Moment hierarchy for the spin-1/2 Heisenberg model on the stacked kagome lattice, J = (−1, 0.5)

Spins 1/2 sit on the infinite stacked kagome lattice (identical layers directly above each other). Its 3D cell has three sites (A1 to A3), and A2(0,1,0) is A2 shifted by (0,1,0) cells. Each cell's nine bonds form two symmetry classes:
class 1, J₁ = −1: A1–A2, A1–A2(0,1,0), A1–A3, A1–A3(−1,1,0), A2–A3, A2–A3(−1,0,0) (in a layer, making sheets)
class 2, J₂ = 0.5: A1–A1(0,0,1), A2–A2(0,0,1), A3–A3(0,0,1) (between layers, making chains)
H = Σ J Sᵢ·Sⱼ counts each bond once, with ħ = 1. Bound the ground-state energy per site, e.

Bounds and proved ranges are rounded outwards (lower ends down, upper ends up), and a tiny safety margin can shift even round values. Gaps and percentages come from the printed numbers.

Let c₁, c₂ be the means of ⟨S·S⟩ over each class. Then e = −2c₁ + 0.5 c₂. Adding angular momenta shows −c₁ ≥ −1/4 on a bond and 2c₂ ≥ −1 on a two-arm star (A1, A1(0,0,1), A1(0,0,−1)). Multiplying by 2 and 0.25 and summing gives e ≥ −0.7500.

Any state bounds e from above. These repeat a unit along the given cell vectors, perhaps with commuting or disjoint gates on top, so that interval arithmetic can evaluate them on the infinite lattice.
optimized unit | repeated by | e ≤
six unentangled spins | (1,0,0) (0,1,0) (0,0,2) | −0.625 + 10⁻⁶
six spins with 18 commuting gates exp(−iθSᶻSᶻ), one a bond, in local axes | (1,0,0) (0,1,0) (0,0,2) | −0.6387
one 12-site cluster | (1,0,0) (0,1,0) (0,0,4) | −0.6366
two 12-site clusters joined by six 4-site gates | (1,0,2) (1,0,−2) (1,−2,0) | −0.6407

The matrix ⟨P†Q⟩ over any list of operators is positive semidefinite in every state. A ground state averaged over symmetries keeps its energy, so entries can be equated under translations and 24 point operations, and many vanish or coincide by spin symmetries and time reversal. Optimizing over the remaining entries, or moments, is a semidefinite program, whose dual certificate is verified in interval arithmetic. The list is centred on A1, with 1 included, and reach is the sum of an operator's sites' distances from the centre, in bonds. For example, with A1, A2, A1(0,0,1) as sites 0 to 2, the matrix's real part, summed over components, includes
P \ Q | S₀ | S₁ | S₂ | iS₀×S₁ | iS₀×S₂
S₀ | 3/4 | c₁ | c₂ | −c₁ | −c₂
S₁ | c₁ | 3/4 | ⟨S₁·S₂⟩ | c₁ | 0
S₂ | c₂ | ⟨S₁·S₂⟩ | 3/4 | 0 | c₂
iS₀×S₁ | −c₁ | c₁ | 0 | 3/8 − (1/2)c₁ | (1/2)⟨S₁·S₂⟩
iS₀×S₂ | −c₂ | 0 | c₂ | (1/2)⟨S₁·S₂⟩ | 3/8 − (1/2)c₂

rung | operators added (how many) | moments | e ≥ | relative gap to −0.6407 | uncertified c₁, c₂ | seconds
1 | Sᵢ to reach 1 (7) | 6 | −1.8751 | 193% | 0.75, −0.75 | <0.1
2 | Sᵢ to reach 3 (65) | 60 | −1.8751 | 193% | 0.75, −0.75 | <0.1
3 | Sᵢ·Sⱼ on bonds to reach 4 (42) | 122 | −0.7219 | 13% | 0.24, −0.47 | <0.1
4 | Sᵢ×Sⱼ on bonds to reach 6 (130) | 570 | −0.6614 | 3.2% | 0.24, −0.36 | 0.7
5 | rank-2 SᵢSⱼ on bonds to reach 4 (42) | 570 | −0.6614 | 3.2% | 0.24, −0.36 | 0.7
6 | products of spins two steps apart to reach 2 (93) | 1217 | −0.6533 | 2.0% | 0.24, −0.34 | 2
7 | three-spin products to reach 2 (60) | 1346 | −0.6516 | 1.7% | 0.24, −0.33 | 3
8 | Sᵢ to reach 4 (137); Sᵢ·Sⱼ on bonds to reach 8 (304); rank-2 SᵢSⱼ on bonds to reach 8 (304); products of spins two steps apart to reach 3 (141); three-spin products to reach 4 (260) | 6254 | −0.6492 | 1.3% | 0.24, −0.33 | 150
Rank 2 is the symmetric traceless part of the tensor product, and pairs two steps apart get all three products. Three-spin products live on connected triples, as Sᵢ(Sⱼ·Sₖ) and Sᵢ·(Sⱼ×Sₖ). The levels of a bond require −c₁ ≥ −0.25, but rungs 1 and 2 have −0.75 and −0.75. Rung 3 has −0.24.

Starting from rung 7's −0.6516, each group of operators is either dropped or extended by one shell, and the extensions' gains were used to choose rung 8:
operators | e ≥ if dropped | next reach (how many) | moments | e ≥ if extended
Sᵢ | −0.6595 | 4 (137) | 1823 | −0.6503
Sᵢ·Sⱼ on bonds | −0.6516 | 5 (108) | 1609 | −0.6515
Sᵢ×Sⱼ on bonds | −0.6550 | 7 (260) | 2256 | −0.6507
rank-2 SᵢSⱼ on bonds | −0.6516 | 5 (108) | 1609 | −0.6516
products of spins two steps apart | −0.6555 | 3 (141) | 1646 | −0.6514
three-spin products | −0.6533 | 3 (164) | 1558 | −0.6508
Dropping Sᵢ costs most, 0.0079 or 72% of that rung's gap. Of the extensions that were run, that of Sᵢ gains most, 0.0013 or 12% of that rung's gap. Adding Sᵢ·Sⱼ on bonds gained 1.1532 at first, but none of that is lost by dropping them now.

Rung 8 raises the −0.7500 worked out above to −0.6492, with a separate certificate that isn't printed. So −0.6492 ≤ e ≤ −0.6407, which is 0.0157 to 0.0242 below the unentangled state's −0.625. Quantum Monte Carlo on 1080 sites at temperature 1/40 gives an uncertified −0.6444 ± 0.0002, 56% of the way from the lower bound to the upper. Minimizing and maximizing a mean under rung 7 and e ≤ −0.6407 bounds it too.
symmetry-averaged mean | rung 8, uncertified | best trial state | proved range
c₁ | 0.243 | 0.243 | ≥ 0.227
c₂ | −0.327 | −0.308 | −0.371 to −0.283
S·S on A1–A2(0,0,1) (2 steps) | −0.265 | not run | −0.285 to −0.237
S·S on A1–A2(1,0,0) (2 steps) | 0.238 | not run | ≥ 0.202
S·S on A1–A1(1,0,0) (3 steps) | 0.238 | not run | ≥ 0.168
S·S on A1–A2(1,0,1) (3 steps) | −0.248 | not run | −0.284 to −0.199
S·S on A1–A1(1,0,1) (4 steps) | −0.246 | not run | not run

At other values of J₂, rung 7 and a state with commuting gates, its repeating unit and angles chosen afresh for each row, give these bounds, beside the rung's uncertified means:
J₂ | e ≥ | e ≤ | relative gap | c₁ | c₂ | S·S on A1–A2(0,0,1)
−0.1 | −0.5251 | −0.5249 | 0.038% | 0.25 | 0.25 | 0.25
0.1 | −0.5275 | −0.5256 | 0.36% | 0.25 | −0.28 | −0.27
0.3 | −0.5871 | −0.5802 | 1.2% | 0.25 | −0.31 | −0.27
0.7 | −0.7196 | −0.7007 | 2.7% | 0.24 | −0.35 | −0.26
0.9 | −0.7902 | −0.7655 | 3.2% | 0.23 | −0.36 | −0.26
1.3 | −0.9378 | −0.9018 | 4.0% | 0.22 | −0.38 | −0.24